Weighted clusters for the spin-1/2 Heisenberg model on the staggered dimer square lattice, J = (0.2, −1, 0.6)

Spins 1/2 sit on the infinite staggered dimer square lattice. Its 2D cell has two sites (A1, A2), and A2(−1,1) is A2 shifted by (−1,1) cells. Each cell's four bonds form three symmetry classes:
class 1, J₁ = 0.2: A1–A2 (making dimers)
class 2, J₂ = −1: A1–A2(−1,1) (making dimers)
class 3, J₃ = 0.6: A1–A2(−1,0), A1–A2(0,1) (making chains)
H = Σ J Sᵢ·Sⱼ counts each bond once, with ħ = 1. Bound the ground-state energy per site, e.

Bounds are rounded outwards (lower ones down, upper ones up). Unless stated otherwise, gaps and percentages come from the printed numbers.

Let c₁, c₂, c₃ be the means of ⟨S·S⟩ over each class. Then e = 0.1 c₁ − 0.5 c₂ + 0.6 c₃. Adding angular momenta shows −c₂ ≥ −1/4 on a bond, 2c₃ ≥ −1 on a two-arm star (A1, A2(−1,0), A2(0,1)) and c₁ + 2c₃ ≥ −5/4 on a three-arm star (A1, A2, A2(−1,0), A2(0,1)). Multiplying by 0.5, 0.2 and 0.1 and summing gives e ≥ −0.4500.

Any state bounds e from above. These repeat a unit along the given cell vectors, perhaps with commuting or disjoint gates on top, so that interval arithmetic can evaluate them on the infinite lattice.
optimized unit | repeated by | e ≤
four unentangled spins | (1,1) (1,−1) | −0.25 + 10⁻⁶
four spins with 8 commuting gates exp(−iθSᶻSᶻ), one a bond, in local axes | (1,1) (1,−1) | −0.3070
one 16-site cluster | (2,−2) (1,3) | −0.3066
one 16-site cluster joined by four 4-site gates | (2,−2) (1,3) | −0.3165

For Anderson's cluster bound, spread one cell's total couplings, 0.2 for c₁, −1 for c₂ and 1.2 for c₃, over the matching terms in a cluster, to make an operator W. Averaged over its symmetry copies, ⟨W⟩ = 2e in the ground state, so e ≥ λ/2 for its lowest eigenvalue λ. The weights can be tuned, and other terms added with weights that cancel over equivalent places, since neither changes that average. These are six of 50 clusters tried with tuned weights, each the best trade-off of bound and simplicity in its size range, except V, picked as a weaker contrast:
I, a class-2 bond with four of its six neighbours: A1, A2(−1,1), A1(−1,0), A1(0,1), A2(−1,0), A2(0,1)
II, A1 with three of its four neighbours and four further sites: A1, A2(−1,1), A2(−1,0), A2(0,1), A1(−1,0), A1(0,1), A1(1,1), A1(−1,−1)
III, a class-1 bond with four of its six neighbours and four further sites: A1, A2, A1(1,0), A1(0,−1), A2(−1,0), A2(0,1), A1(1,1), A1(−1,−1), A2(1,1), A2(−1,−1)
IV, a class-1 bond with its six neighbours and four further sites: A1, A2, A1(1,−1), A2(−1,1), A1(1,0), A1(0,−1), A2(−1,0), A2(0,1), A1(1,1), A1(−1,−1), A2(1,1), A2(−1,−1)
V, a class-2 bond with its six neighbours and four further sites: A1, A2(−1,1), A2, A1(−1,1), A1(−1,0), A1(0,1), A2(−1,0), A2(0,1), A1(1,1), A1(−1,−1), A2(−2,0), A2(0,2)
VI, a class-1 bond with its six neighbours and eight further sites: A1, A2, A1(1,−1), A2(−1,1), A1(1,0), A1(0,−1), A2(−1,0), A2(0,1), A1(−1,0), A1(0,1), A2(1,0), A2(0,−1), A1(1,1), A1(−1,−1), A2(1,1), A2(−1,−1)

The table has certified lower bounds on e, with the number of free weights in brackets. The gap is from a row's best bound to the best trial state's energy, relative to that energy's magnitude, 0.3165.
cluster | sites | bonds by class | equal weights | tuned weights | added pair terms | added four-site terms | gap | seconds
I | 6 | 2+1+4 | −0.3655 | none free | none free | none free | 15% | <0.1
II | 8 | 2+1+6 | −0.3869 | −0.3535 (2) | −0.3517 (6) | −0.3511 (15) | 11% | 0.2
III | 10 | 3+2+8 | −0.3504 | −0.3431 (2) | −0.3416 (4) | −0.3414 (14) | 7.9% | 0.4
IV | 12 | 3+4+8 | −0.3608 | −0.3379 (3) | −0.3343 (7) | −0.3340 (34) | 5.5% | 1
V | 12 | 4+3+8 | −0.3829 | −0.3450 (3) | −0.3393 (7) | −0.3372 (34) | 6.5% | 2
VI | 16 | 7+4+12 | −0.3593 | −0.3365 (5) | −0.3335 (17) | not run | 5.4% | 19
On VI, tuned weights close 53% of the gap from −0.3593 and added pair terms 7.0%.

Number the sites of IV from 1 to 12. Each row's terms share its weight evenly.
for | terms | equal weight | mean in a ground state of that W | tuned weight
c₁ | 1–2 | 1/15 | −0.279 | 0.13
c₁ | 9–11, 10–12 | 2/15 | −0.108 | 0.07
c₂ | 1–4, 2–3 | −0.5 | 0.229 | −0.24
c₂ | 5–8, 6–7 | −0.5 | 0.091 | −0.76
c₃ | 1–7, 1–8, 2–5, 2–6 | 0.6 | −0.303 | 0.79
c₃ | 5–11, 6–12, 7–10, 8–9 | 0.6 | −0.579 | 0.41
Equal weights let c₃ be −0.579 on 5–11 but −0.303 on the equivalent 1–7. Tuning gives these two terms the weights 0.10 and 0.20, and both means become −0.425 in a mixture of the tuned W's lowest states. For total Sᶻ = 0, 1, 2, 3, 4, W's lowest levels are −0.6757, −0.6757, −0.6757, −0.5742, −0.4428, and no other sector goes below the least of them. With these rounded weights, interval Cholesky factorization proves W ≥ −0.6758, so e ≥ −0.3379.

That optimum still tells apart operators that the lattice makes equivalent. Added terms equalize the sets (a), (b) and (c) in turn.
set | added terms | mean just before its turn | weight
(a) | S·S on 3–11, 3–12, 4–9, 4–10 | 0.221 | 0.12
(a) | S·S on 5–7, 6–8 | 0.150 | −0.12
(b) | S·S on 1–5, 1–6, 2–7, 2–8 | −0.194 | 0.17
(b) | S·S on 3–5, 3–6, 4–7, 4–8 | −0.209 | −0.08
(b) | S·S on 5–9, 6–10, 7–12, 8–11 | −0.229 | −0.09
(c) | S·S on 1–9, 1–10, 2–11, 2–12 | 0.212 | −0.2
(c) | S·S on 5–6, 7–8 | 0.216 | 0.2
The six earlier weights are now 0.17, 0.03, −0.51, −0.49, 0.89, 0.31. With this rounding, W ≥ −0.6687, so e ≥ −0.3344, a gain of 0.0035. With unrounded weights, the three steps bring 67%, 27% and 6% of the gain. The table's −0.3343 comes from a separate certificate, with the weights tuned to seven decimals.

The best lower bound is the table's entry for VI with added pair terms, whose certificate isn't printed. So −0.3335 ≤ e ≤ −0.3165, which is 0.0665 to 0.0835 below the unentangled state's −0.25. Diagonalizing 20 sites with periods (3,−1) (1,3) gives an uncertified −0.3295.
uncertified mean | optimum of cluster VI | best trial state | difference × coefficient in e
c₁ | 0.1566 | 0.1749 | 0.0018
c₂ | 0.1916 | 0.1847 | 0.0035
c₃ | −0.4222 | −0.4028 | 0.0116
The last column adds up to 0.0169, which differs from cluster VI's gap of 0.0170 owing to rounding.

Retuning cluster IV, without added terms, at other values of J₁ gives these bounds, beside its uncertified means:
J₁ | e ≥ | c₁ | c₂ | c₃
−0.4 | −0.3992 | 0.23 | 0.22 | −0.40
−0.2 | −0.3771 | 0.22 | 0.22 | −0.41
0 | −0.3560 | 0.20 | 0.21 | −0.42
0.4 | −0.3426 | −0.14 | 0.16 | −0.39
0.6 | −0.3705 | −0.51 | 0.17 | −0.23
1 | −0.4900 | −0.64 | 0.16 | −0.15
Used as a trial state at another J₁, the original ground state has energy e + (0.5 c₁)(J₁ − 0.2), which can't be below that row's bound. Since e ≤ −0.3165, J₁ = 0.4 gives c₁ ≥ (−0.3426 + 0.3165)/0.1 ≥ −0.261.